Building Bazley's bound for ¹Σ⁺, ³Σ⁺ and ³Π in HeH₅⁵⁺ (line, R = 2 bohr)

Two electrons move in the continuum around fixed nuclei: He, H(1), H(2), H(3), H(4) and H(5) lie on a line in that order, with spacing R, where R = 2. In atomic units Ĥ = h₁ + h₂ + 1/r₁₂, with h = −∇²/2 − 2/r_He − 1/r_H(1) − 1/r_H(2) − 1/r_H(3) − 1/r_H(4) − 1/r_H(5). Energies omit the nuclear repulsion, 4·1/2 + 2/2 + 3·1/4 + 2/4 + 2·1/6 + 2/6 + 1/8 + 2/8 + 2/10 ≈ 5.492. The point group is C∞v, of whose rotations about the z axis only multiples of 45° are used to sort the states. In each of the sectors ¹Σ⁺ (totally symmetric), ³Σ⁺ and ³Π (transforming like x), the levels are E₀ ≤ E₁ ≤ …, with each multiplet counted once. Which configurations carry the lower bound on E₀?

Bounds are rounded outwards (lower ones down, upper ones up), and M's diagonal is rounded up with a margin. Gaps and percentages come from the printed numbers.

The states of h below −0.97 are counted by the eigenvalues above 1 of its Birman–Schwinger kernel. Expanding that in 3036 Sturmians, with a bound on the rest, shows that eigenvalue number 26 is at most 0.989, so there are only 25: 11×σ + 5×π + 2×δ. Gaussian orbitals |i⟩ approximate those, and 2×π + 3×σ more, marked °, allow for correlation. Bounds on their residuals prove h ≥ Σ eᵢ|i⟩⟨i| − 0.97(1 − P), where P projects on all 32. These are the main ones used below, with their radius about the centre of charge, their mean inverse distance from each kind of centre (which shows where they sit) and their e:

orbital | √⟨r²⟩ | ⟨1/r_He⟩ | ⟨1/r_H(1)⟩ | ⟨1/r_H(2)⟩ | ⟨1/r_H(3)⟩ | ⟨1/r_H(4)⟩ | ⟨1/r_H(5)⟩ | e
1σ | 4.22 | 1.93 | 0.56 | 0.26 | 0.17 | 0.13 | 0.10 | −3.1720
2σ | 1.99 | 0.34 | 0.68 | 0.87 | 0.55 | 0.28 | 0.17 | −2.5037
3σ | 2.84 | 0.31 | 0.57 | 0.43 | 0.73 | 0.55 | 0.26 | −2.3077
4σ | 3.45 | 0.29 | 0.49 | 0.53 | 0.43 | 0.68 | 0.39 | −2.0747
5σ | 3.8 | 0.26 | 0.38 | 0.55 | 0.61 | 0.48 | 0.51 | −1.8073
1π | 3.2 | 0.39 | 0.48 | 0.41 | 0.28 | 0.19 | 0.13 | −1.6666
2π | 3.5 | 0.31 | 0.32 | 0.36 | 0.39 | 0.29 | 0.19 | −1.5171
7σ | 4.1 | 0.37 | 0.40 | 0.33 | 0.24 | 0.17 | 0.13 | −1.4046
3π | 4.0 | 0.28 | 0.29 | 0.32 | 0.33 | 0.34 | 0.24 | −1.3351
8σ | 4.5 | 0.36 | 0.27 | 0.29 | 0.31 | 0.21 | 0.16 | −1.2977
9σ | 4.9 | 0.38 | 0.40 | 0.29 | 0.24 | 0.27 | 0.18 | −1.1905
5π | 4.7 | 0.22 | 0.27 | 0.28 | 0.23 | 0.18 | 0.13 | −1.0439
7π° | 4.0 | 0.32 | 0.45 | 0.47 | 0.32 | 0.20 | 0.14 | −0.6016

Without repulsion a configuration has its bare energy, the sum of its e. A state with an electron outside P is only known to lie above −3.1720 − 0.97 = −4.1420, a ceiling on every bound from these orbitals. Bazley's projection restores part of the repulsion: by Cauchy–Schwarz, 1/r₁₂ is at least the operator that is (Q r₁₂ Q)⁻¹ on a set Q of configurations and 0 elsewhere, so that replacement lowers every level. A bound is set either by an eigenvalue of the matrix inside Q or by something left outside. Q starts from the lowest configuration. Each later step adds the lowest one outside if that holds the bound down, and otherwise the one that gains most at that step. The first few give a certificate: with their bare energies D on a diagonal and a rounded matrix M ≥ Q r₁₂ Q, completing squares in D + M⁻¹ − x leaves as many negative ones as there are eigenvalues below x. That is done with the exact M⁻¹ and shown rounded, without terms under 0.0005, and rounding M and x can leave it a little below the table's row for the same configurations. The conclusions use each table's last row, and not these short certificates.

¹Σ⁺ has 14·15/2 (σ⊗σ) + 7·8/2 (π⊗π) + 2·3/2 (δ⊗δ) = 136 configurations. From above, 256 correlated Gaussians give −5.4439, which leaves 0.9001 to recover from bare (1σ)².

added to Q | its bare energy | bound set by | E₀ ≥ | recovered
(1σ)² | −3.1720 − 3.1720 = −6.3440 | 1σ 2σ | −5.6757 | 74.2%
1σ 2σ | −3.1720 − 2.5037 = −5.6757 | Q's matrix | −5.5059 | 93.1%
1σ 7σ | −3.1720 − 1.4046 = −4.5766 | Q's matrix | −5.5013 | 93.6%
1σ 8σ | −3.1720 − 1.2977 = −4.4697 | Q's matrix | −5.4961 | 94.2%
1σ 9σ | −3.1720 − 1.1905 = −4.3625 | Q's matrix | −5.4947 | 94.4%
(2σ)² | −2.5037 − 2.5037 = −5.0074 | Q's matrix | −5.4936 | 94.5%
2σ 3σ | −2.5037 − 2.3077 = −4.8114 | Q's matrix | −5.4925 | 94.6%
all 136 |  | Q's matrix | −5.4734 | 96.7%

For the first three, with x = −5.503:

rows of M | rows of M⁻¹, to four decimals | diagonal of D + M⁻¹ − x
1.162  −0.257  −0.191 | 0.8806  0.0580  0.0440 | 0.0396
−0.257  3.810  0.125 | 0.0580  0.2666  −0.0061 | 0.0939
−0.191  0.125  3.658 | 0.0440  −0.0061  0.2759 | 1.2023

The quadratic form is about 1.202(v₃ + 0.037v₁ − 0.005v₂)² + 0.0938(v₂ + 0.620v₁)² + 0.0020v₁². Outside Q nothing is below 1σ 3σ at −5.4797, so E₀ ≥ −5.503, against the table's −5.5013.

³Σ⁺ has 14·13/2 (σ⊗σ) + 7·6/2 (π⊗π) + 2·1/2 (δ⊗δ) = 113 configurations. From above, 256 correlated Gaussians give −5.4222, which leaves 0.2535 to recover from bare 1σ 2σ.

added to Q | its bare energy | bound set by | E₀ ≥ | recovered
1σ 2σ | −3.1720 − 2.5037 = −5.6757 | 1σ 3σ | −5.4797 | 77.3%
1σ 3σ | −3.1720 − 2.3077 = −5.4797 | Q's matrix | −5.4286 | 97.5%
2σ 3σ | −2.5037 − 2.3077 = −4.8114 | Q's matrix | −5.4278 | 97.8%
2σ 4σ | −2.5037 − 2.0747 = −4.5784 | Q's matrix | −5.4271 | 98.1%
2σ 5σ | −2.5037 − 1.8073 = −4.3110 | Q's matrix | −5.4268 | 98.2%
2σ 7σ | −2.5037 − 1.4046 = −3.9083 | Q's matrix | −5.4266 | 98.3%
2σ 8σ | −2.5037 − 1.2977 = −3.8014 | Q's matrix | −5.4265 | 98.3%
all 113 |  | Q's matrix | −5.4254 | 98.7%

For the first three, with x = −5.429:

rows of M | rows of M⁻¹, to four decimals | diagonal of D + M⁻¹ − x
3.92  −1.38  −0.28 | 0.2823  0.0743  0.0148 | 0.0356
−1.38  5.19  0.28 | 0.0743  0.2130  −0.0099 | 0.1623
−0.28  0.28  3.94 | 0.0148  −0.0099  0.2556 | 0.8732

The quadratic form is about 0.873(v₃ + 0.017v₁ − 0.011v₂)² + 0.162(v₂ + 0.459v₁)² + 0.0012v₁². Outside Q nothing is below 1σ 4σ at −5.2467, so E₀ ≥ −5.429, against the table's −5.4278. Ignoring everything outside Q, 1σ 2σ alone, with its own ⟨r₁₂⟩, would give the false −5.6757 + 1/3.915 ≈ −5.420. Using only M's diagonal would give −5.421, which is 0.0012 above the upper bound.

³Π has 14·7 (σ⊗π) + 7·2 (π⊗δ) = 112 configurations. From above, 128 correlated Gaussians give −4.5638, which leaves 0.2748 to recover from bare 1σ 1π.

added to Q | its bare energy | bound set by | E₀ ≥ | recovered
1σ 1π | −3.1720 − 1.6666 = −4.8386 | 1σ 2π | −4.6891 | 54.4%
1σ 2π | −3.1720 − 1.5171 = −4.6891 | Q's matrix | −4.5712 | 97.3%
1σ 5π | −3.1720 − 1.0439 = −4.2159 | Q's matrix | −4.5703 | 97.6%
1σ 3π | −3.1720 − 1.3351 = −4.5071 | Q's matrix | −4.5696 | 97.9%
2σ 2π | −2.5037 − 1.5171 = −4.0208 | Q's matrix | −4.5692 | 98.0%
1π 7σ | −1.6666 − 1.4046 = −3.0712 | Q's matrix | −4.5688 | 98.2%
1σ 7π° | −3.1720 − 0.6016 = −3.7736 | Q's matrix | −4.5685 | 98.3%
all 112 |  | Q's matrix | −4.5665 | 99.0%

For the first three, with x = −4.572:

rows of M | rows of M⁻¹, to four decimals | diagonal of D + M⁻¹ − x
3.32  −1.25  −0.40 | 0.3369  0.0868  0.0252 | 0.0703
−1.25  4.85  0.01 | 0.0868  0.2285  0.0061 | 0.1114
−0.40  0.01  5.32 | 0.0252  0.0061  0.1899 | 0.5460

The quadratic form is about 0.546(v₃ + 0.046v₁ + 0.011v₂)² + 0.111(v₂ + 0.777v₁)² + 0.0020v₁². Outside Q nothing is below 1σ 3π at −4.5071, so E₀ ≥ −4.572, against the table's −4.5703. Ignoring everything outside Q, 1σ 1π alone, with its own ⟨r₁₂⟩, would give the false −4.8386 + 1/3.314 ≈ −4.537. Using only M's diagonal would give −4.537, which is 0.0268 above the upper bound.

Taking out of the full Q every configuration with an orbital of one symmetry lowers the bounds by:

orbitals | ¹Σ⁺ | ³Σ⁺ | ³Π
σ | 0.8706 (to bare (1σ)²) | 0.2503 (to bare 1σ 2σ) | 0.2721 (to bare 1σ 1π)
π | 0.0088 | 0.0002 | 0.2721 (to bare 1σ 1π)
δ | under 0.0001 | under 0.0001 | 0.0003

The full bounds took 110 s. In the vector that attains each (uncertified), the slack comes from the projected repulsion and from replacing h by e. Those two parts reach from the unrounded bound up to that vector's own true energy, and so need not add up to the gap to the Gaussians' upper bound. That gap is also given relative to the ionization energy (the ion's ground energy, from a separate trial function, less this level's upper bound: −3.171 + 5.443 = 2.272 for ¹Σ⁺, −3.171 + 5.422 = 2.251 for ³Σ⁺, −3.171 + 4.563 = 1.392 for ³Π).

sector | leading weights | true − projected repulsion | ⟨h₁ + h₂⟩ − bare | gap
¹Σ⁺ | (1σ)² 0.537, 1σ 2σ 0.447, 1σ 3σ 0.0075 | 0.6150 − 0.5505 = 0.0645 | 0.0023 | 0.0295 (1.3%)
³Σ⁺ | 1σ 2σ 0.811, 1σ 3σ 0.187, 2σ 3σ 0.00048 | 0.2136 − 0.2126 = 0.0010 | 0.0022 | 0.0032 (0.14%)
³Π | 1σ 1π 0.603, 1σ 2π 0.384, 1σ 3π 0.0099 | 0.2110 − 0.2097 = 0.0013 | 0.0016 | 0.0027 (0.19%)